Replacing the long-range repulsion in furfural by a short-range lower bound

The molecule is C₅H₄O₂, with the SMILES O=Cc1ccco1. Its seven heavy atoms, numbered in that order, have one π orbital each, and the seven bonds are 1–2–…–7 and 3–7. The Hamiltonian is H = −t Σ hᵢⱼ + Σ εᵢnᵢ + U Σ nᵢ↑nᵢ↓ + Σ Vᵢⱼ(nᵢ − zᵢ)(nⱼ − zⱼ), where hᵢⱼ = Σσ (c†ᵢσ cⱼσ + h.c.) hops along a bond. Here t = 2.4 eV and U = 8 eV. The site energy εᵢ is −4 eV on oxygen 1, −10 eV on oxygen 7, and 0 elsewhere. The core charge zᵢ is 2 on atom 7, and 1 elsewhere. The geometry is idealized as flat, with bonds of 1.4 Å, regular rings, radial bonds from the rings and 120° angles in the chains; 1–2–3–7 is trans. The last sum has each pair of atoms once. At r Å apart, Vᵢⱼ is the screened form U/(2√(1 + 0.6117r²)) rounded to 0.01 eV, which at the shortest distances gives 2.70 eV at 1.40 Å, 1.97 eV at 2.265 Å and 1.87 eV at 2.42 Å.

E₀ is the lowest energy of this finite Pariser–Parr–Pople model with eight π electrons. How much of the repulsion can a short-range model keep, while staying below it as an operator?

Bounds are rounded outwards (lower ones down, upper ones up), and the uniform repulsion W is rounded down. Errors come from the printed numbers.

Up to one-body terms the repulsion is ½Σᵢⱼ Vᵢⱼnᵢnⱼ, with Vᵢᵢ = U. Its rows are:
atom 1: 8.00, 2.70, 1.87, 1.60, 1.14, 1.06, 1.29
atom 2: 2.70, 8.00, 2.70, 1.82, 1.33, 1.33, 1.82
atom 3: 1.87, 2.70, 8.00, 2.70, 1.97, 1.97, 2.70
atom 4: 1.60, 1.82, 2.70, 8.00, 2.70, 1.97, 1.97
atom 5: 1.14, 1.33, 1.97, 2.70, 8.00, 2.70, 1.97
atom 6: 1.06, 1.33, 1.97, 1.97, 2.70, 8.00, 2.70
atom 7: 1.29, 1.82, 2.70, 1.97, 1.97, 2.70, 8.00

Put xᵢ = nᵢ − ρᵢ, with ρ = (1.39, 0.77, 1.03, 0.99, 1.05, 1, 1.77) rounded from the density of H's numerical ground state and adjusted so that Σxᵢ = 0; all eigenvalues below are on such neutral vectors. If V − W is positive semidefinite on them, dropping ½x·(V − W)x can only lower the energy. This is Onsager's argument, and it leaves the repulsion W and a one-body potential. The simpler model's ground state, tried in the full H, also gives an upper bound. A uniform on-site W can be as large as V's least eigenvalue, 4.705 eV, whose charge pattern is (0.21, −0.41, 0.69, −0.42, 0.17, 0.07, −0.31). With W = 4.7 eV, the dropped term's mean in H's numerical ground state is spread over V's eigenvectors as follows.

eigenvalue v | ⟨x²⟩ along it | ½(v − 4.7)⟨x²⟩
4.705 | 0.5653 | 0.001
4.846 | 0.5182 | 0.038
5.204 | 0.4805 | 0.121
6.156 | 0.2809 | 0.204
6.521 | 0.2808 | 0.256
8.565 | 0.1089 | 0.210

A small semidefinite program then chooses, for each of two ranges, a W that is positive semidefinite on neutral vectors and makes that mean nearly least, and V − W ⪰ 0 is checked exactly after rounding. The table has each entry where some W isn't 0.

atom or pair | V | W on-site | W up to one bond
1 | 8.00 | 5.83 | 6.58
2 | 8.00 | 4.29 | 5.79
3 | 8.00 | 4.63 | 5.47
4 | 8.00 | 4.59 | 5.83
5 | 8.00 | 4.92 | 5.86
6 | 8.00 | 4.81 | 5.80
7 | 8.00 | 4.85 | 5.62
1–2 | 2.70 | 0 | 1.00
2–3 | 2.70 | 0 | 0.44
3–4 | 2.70 | 0 | 0.45
3–7 | 2.70 | 0 | 0.47
4–5 | 2.70 | 0 | 0.69
5–6 | 2.70 | 0 | 0.56
6–7 | 2.70 | 0 | 0.61

Each interacting model's energy is certified by Cholesky factorization in every spin sector, in about 0.4 s. The best determinant found gives −27.793 eV, which is 1.169 eV above the last row's upper bound. Errors are measured from that bound, as shares of this correlation energy.

W | largest eigenvalue of V − W | dropped term's mean in H's state | Σ⟨nᵢ↑nᵢ↓⟩ in the simpler model | E₀ ≥ | E₀ ≤ | lower bound's error
none (Hartree) | 8.57 | 6.082 | 2.37 | −36.426 | −27.369 | 638%
uniform on-site | 3.87 | 0.830 | 2.07 | −29.846 | −28.904 | 76%
on-site | 3.64 | 0.693 | 2.07 | −29.705 | −28.907 | 64%
up to one bond | 1.61 | 0.172 | 2.03 | −29.140 | −28.957 | 15%
all of V | 0.00 | 0.000 | 2.02 | −28.963 | −28.962 | –

Cutting V off in the fluctuations x, while keeping the one-body potential, isn't safe. Taking U alone or U and the bonds' Vᵢⱼ as W leaves least eigenvalues of −3.30 and −3.45 eV in V − W, and gives energies of about −26.399 and −28.794 eV, both above E₀.